The order of the low levels of He₂H₂⁴⁺ (R × 3R/2 rectangle, R = 1.5 bohr)

Two electrons move in the continuum around fixed nuclei: He(1), H(1), H(2) and He(2) go round a rectangle, whose side He(1)–H(1) is R and whose side H(1)–H(2) is 3R/2, where R = 1.5. In atomic units Ĥ = h₁ + h₂ + 1/r₁₂, with h = −∇²/2 − 2/r_He(1) − 1/r_H(1) − 1/r_H(2) − 2/r_He(2). Energies omit the nuclear repulsion, 2·2/1.5 + 1/2.25 + 4/2.25 + 2·2/2.704 ≈ 6.368. The point group is C2v, with He(1) at (0, −1.13, −0.50), H(1) at (0, −1.13, 1.00), H(2) at (0, 1.13, 1.00) and He(2) at (0, 1.13, −0.50). Levels are numbered 1¹A₁, 2¹A₁, … in each sector. How much of their order can be proved?

Bounds are rounded outwards (lower ones down, upper ones up). Gaps come from the printed numbers.

The states of h below −1.22 are counted by the eigenvalues above 1 of its Birman–Schwinger kernel. Expanding that in 1540 Sturmians, with a bound on the rest, shows that eigenvalue number 16 is at most 0.979, so there are only 15: 7×a₁ + 4×b₂ + 3×b₁ + a₂. Gaussian orbitals |i⟩ approximate those, and 2×a₁ + b₂ + a₂ + b₁ more allow for correlation. Bounds on their residuals prove h ≥ Σ eᵢ|i⟩⟨i| − 1.22(1 − P), where P projects on all 20. These are the main ones used below, with their radius about the centre of charge, their mean inverse distance from each kind of centre (which shows where they sit) and their e:

orbital | √⟨r²⟩ | ⟨1/r_He(1)⟩ | ⟨1/r_H(1)⟩ | e
1a₁ | 1.33 | 1.16 | 0.58 | −4.117
1b₂ | 1.45 | 1.27 | 0.56 | −3.822
2a₁ | 1.66 | 0.63 | 0.83 | −2.759
2b₂ | 1.92 | 0.60 | 0.89 | −2.321
1b₁ | 1.8 | 0.57 | 0.49 | −2.256
3a₁ | 1.8 | 0.71 | 0.52 | −2.138

Without repulsion a configuration has its bare energy, the sum of its e. A state with an electron outside P is only known to lie above −4.117 − 1.22 = −5.337, a ceiling on every bound from these orbitals. Bazley's projection restores part of the repulsion: by Cauchy–Schwarz, 1/r₁₂ is at least the operator that is (Q r₁₂ Q)⁻¹ on a set Q of configurations and 0 elsewhere, so that replacement lowers every level. Here Q holds all 400 products, and the true Ĥ in the same space gives upper bounds (11 s). Each gap is relative to the level's distance below the one-electron ion at −4.114.

level | leading configuration (uncertified) | its bare energy | lower | upper | gap
1¹A₁ | (1a₁)² 82% | −4.117 − 4.117 = −8.234 | −7.599 | −7.573 | 0.75%
1³B₂ | 1a₁ 1b₂ over 99% | −4.117 − 3.822 = −7.939 | −7.486 | −7.470 | 0.48%
1¹B₂ | 1a₁ 1b₂ 93% | −4.117 − 3.822 = −7.939 | −6.952 | −6.819 | 4.9%
2¹A₁ | (1b₂)² 74% | −3.822 − 3.822 = −7.644 | −6.823 | −6.715 | 4.2%
1³A₁ | 1a₁ 2a₁ 97% | −4.117 − 2.759 = −6.876 | −6.398 | −6.376 | 0.97%
3¹A₁ | 1a₁ 2a₁ 84% | −4.117 − 2.759 = −6.876 | −6.307 | −6.250 | 2.7%
2¹B₂ | 1b₂ 2a₁ 60% | −3.822 − 2.759 = −6.581 | −6.139 | −6.120 | 0.95%
2³B₂ | 1b₂ 2a₁ 79% | −3.822 − 2.759 = −6.581 | −6.127 | −6.106 | 1.1%
3³B₂ | 1a₁ 2b₂ 79% | −4.117 − 2.321 = −6.438 | −5.931 | −5.892 | 2.2%
1³B₁ | 1a₁ 1b₁ 97% | −4.117 − 2.256 = −6.373 | −5.891 | −5.873 | 1.0%
1¹B₁ | 1a₁ 1b₁ 93% | −4.117 − 2.256 = −6.373 | −5.832 | −5.804 | 1.7%
3¹B₂ | 1a₁ 2b₂ 57% | −4.117 − 2.321 = −6.438 | −5.799 | −5.681 | 7.5%
2³A₁ | 1a₁ 3a₁ 80% | −4.117 − 2.138 = −6.255 | −5.755 | −5.719 | 2.2%

The same calculation puts every other level at −5.673 or above, so exactly 7·1 + 6·3 = 25 states lie lower, counting each level's spin and spatial degeneracy. The proved order is 1¹A₁ < 1³B₂ < {1¹B₂, 2¹A₁} < 1³A₁ < 3¹A₁ < {2¹B₂, 2³B₂} < 3³B₂ < 1³B₁ < 1¹B₁ < {3¹B₂, 2³A₁}, with overlapping enclosures in braces. Repulsion puts 1¹B₁ below 3¹B₂, although 1a₁ 1b₁ starts 0.065 above 1a₁ 2b₂.

Separate Temple–Lehmann bounds with correlated Gaussians narrow 1¹A₁ to [−7.5764046, −7.5763577], 1³B₂ to [−7.4711949, −7.4711829] and 1¹B₂ to [−6.8425397, −6.8424549]. That sharpens the order to 1¹A₁ < 1³B₂ < 1¹B₂ < 2¹A₁ < 1³A₁ < 3¹A₁ < {2¹B₂, 2³B₂} < 3³B₂ < 1³B₁ < 1¹B₁ < {3¹B₂, 2³A₁}.

Where one configuration makes up at least half of both a triplet and a singlet of the same symmetry, the best of these enclosures test Hund's rule. The means are those of the pure configuration in each spin:

configuration | levels | ⟨r₁₂⟩ | ⟨1/r₁₂⟩ | singlet − triplet | lower level
1a₁ 1b₂ | 1³B₂, 1¹B₂ | 2.32, 1.10 | 0.470, 1.23 | [0.6286432, 0.6287400] | triplet
1a₁ 2a₁ | 1³A₁, 3¹A₁ | 2.21, 1.94 | 0.520, 0.683 | [0.069, 0.148] | triplet
1b₂ 2a₁ | 2³B₂, 2¹B₂ | 2.19, 2.12 | 0.524, 0.640 | [−0.033, 0.007] | undecided
1a₁ 2b₂ | 3³B₂, 3¹B₂ | 2.28, 2.23 | 0.511, 0.614 | [0.093, 0.250] | triplet
1a₁ 1b₁ | 1³B₁, 1¹B₁ | 2.21, 2.00 | 0.525, 0.634 | [0.041, 0.087] | triplet